Sharing out the kinetic energy in H₅⁴⁺ as a piece of the body-centred cubic lattice

Nuclei 1–5, each of charge 1, are fixed at (0,0,1), (0,2,1), (1,1,0), (1,1,2) and (2,2,1), in units of 2.5/√3. An electron in ℝ³, at distances r₁, …, r₅ from them, has H = −½Δ − 1/r₁ − … − 1/r₅ in atomic units. How well do fragments of fewer than 5 nuclei bound its ground energy E from below?

Bounds are rounded outwards (lower ones down, upper ones up). Gaps, and the percentages of them closed, come from the printed bounds.

The point group C₂v makes the sites within {1,5} and {3,4} equivalent. The distances are
site | to 1 | to 2 | to 3 | to 4 | to 5
1 | 0 | 2.89 | 2.5 | 2.5 | 4.08
2 | 2.89 | 0 | 2.5 | 2.5 | 2.89
3 | 2.5 | 2.5 | 0 | 2.89 | 2.5

If H is an average of Hamiltonians with charges on fewer sites, E is at least the average of their ground energies, since H's ground state is a trial state for each of these fragments. If each fragment's weight is shared among its images under C₂v, it's enough to match the total charges 2 on {1,5}, 1 on {2} and 2 on {3,4}. Single atoms do best with charge 5 each and the weights 2/5, 1/5 and 2/5, which gives E ≥ −12.5. For more sites, a search with linear programs picks weights, and charges in steps of 0.5. Pairs are certified in spheroidal coordinates, larger fragments by Birman–Schwinger.

With nearest-neighbour pairs:
−½Δ − 3/r₁ − 2/r₃ (sites 2.5 apart) ≥ −5.304, weight 2/3
−½Δ − 3/r₂ − 2/r₃ (sites 2.5 apart) ≥ −5.304, weight 1/3
The charges add up: (2/3)(3) = 2 on {1,5}; (1/3)(3) = 1 on {2}; (2/3)(2) + (1/3)(2) = 2 on {3,4}. So E ≥ −(2/3)(5.304) − (1/3)(5.304) ≥ −5.304.

With all pairs:
−½Δ − 2.5/r₁ − 2.5/r₂ (sites 2.89 apart) ≥ −4.021, weight 2/5
−½Δ − 2.5/r₁ − 2.5/r₅ (sites 4.08 apart) ≥ −3.741, weight 1/5
−½Δ − 2.5/r₃ − 2.5/r₄ (sites 2.89 apart) ≥ −4.021, weight 2/5
The charges add up: (2/5)(2.5) + (1/5)(5) = 2 on {1,5}; (2/5)(2.5) = 1 on {2}; (2/5)(5) = 2 on {3,4}. So E ≥ −(2/5)(4.021) − (1/5)(3.741) − (2/5)(4.021) ≥ −3.965.

With triples:
−½Δ − 1.5/r₁ − 1.5/r₂ − 1.5/r₅ (sites 2.89, 4.08, 2.89 apart) ≥ −2.241, weight 4/9
−½Δ − 1.5/r₁ − 1.5/r₃ − 1.5/r₄ (sites 2.5, 2.5, 2.89 apart) ≥ −2.507, weight 2/9
−½Δ − 2/r₁ − 2/r₃ − 2/r₄ ≥ −3.742, weight 1/6
−½Δ − 2/r₂ − 2/r₃ − 2/r₄ (sites 2.5, 2.5, 2.89 apart) ≥ −3.742, weight 1/6
The charges add up: (4/9)(3) + (2/9)(1.5) + (1/6)(2) = 2 on {1,5}; (4/9)(1.5) + (1/6)(2) = 1 on {2}; (2/9)(3) + (1/6)(4) + (1/6)(4) = 2 on {3,4}. So E ≥ −(4/9)(2.241) − (2/9)(2.507) − (1/6)(3.742) − (1/6)(3.742) ≥ −2.801.

With quadruples:
−½Δ − 1/r₁ − 1/r₂ − 1/r₃ − 1/r₄ (sites 2.89, 2.5, 2.5, 2.5, 2.5, 2.89 apart) ≥ −1.923, weight 1/7
−½Δ − 1.5/r₁ − 1.5/r₂ − 1.5/r₃ − 1.5/r₄ ≥ −3.198, weight 2/7
−½Δ − 1.5/r₁ − 1.5/r₂ − 1/r₃ − 1.5/r₅ (sites 2.89, 2.5, 4.08, 2.5, 2.89, 2.5 apart) ≥ −2.724, weight 2/7
−½Δ − 1/r₁ − 1/r₃ − 1/r₄ − 1/r₅ (sites 2.5, 2.5, 4.08, 2.89, 2.5, 2.5 apart) ≥ −1.850, weight 2/7
The charges add up: (1/7)(1) + (2/7)(1.5) + (2/7)(3) + (2/7)(2) = 2 on {1,5}; (1/7)(1) + (2/7)(1.5) + (2/7)(1.5) = 1 on {2}; (1/7)(2) + (2/7)(3) + (2/7)(1) + (2/7)(2) = 2 on {3,4}. So E ≥ −(1/7)(1.923) − (2/7)(3.198) − (2/7)(2.724) − (2/7)(1.850) ≥ −2.496.

All 5 nuclei together, with 13 Sturmian shells each, give −2.3330 ≤ E ≤ −2.3298 in 2.9 s. Gaps are measured from −2.3298.
fragments | site sets tried | lower | gap/(−E) | previous gap closed | added time
atoms | 3 | −12.5 | 437% | – | –
nearest-neighbour pairs | 2 | −5.304 | 128% | 71% | 0.2 s
all pairs | 5 | −3.965 | 70% | 45% | 0.2 s
triples | 5 | −2.801 | 20% | 71% | 21 s
quadruples | 3 | −2.496 | 7.1% | 65% | 16 s

By weight, the chosen pairs are 3.13 apart, against 2.78 over all 10 pairs. Searching again without one pair and its equivalents takes −3.965 to −4.099 for {3,4}, −4.088 for {1,5} and −3.976 for {1,2}. The pair bound lets each fragment choose its own state, with these uncertified moments:
state | ⟨−½Δ⟩ | ⟨1/r⟩ at 1,5 | ⟨1/r⟩ at 2 | ⟨1/r⟩ at 3,4
{1,2}, charges 2.5, 2.5 | 2.99 | 1.40 | 1.40 | –
{1,5}, charges 2.5, 2.5 | 3.11 | 1.37 | – | –
{3,4}, charges 2.5, 2.5 | 2.99 | – | – | 1.40
all 5 | 0.50 | 0.486 | 0.596 | 0.633
On average they pay 3.01 of kinetic energy for 6.98 of attraction, where the real state pays 0.50 for 2.8.

The nuclei repel by at least 3.684, so the −3.965 from all pairs, unlike the atoms' bound, puts this geometry above −0.5, the energy of hydrogen and 4 distant bare nuclei.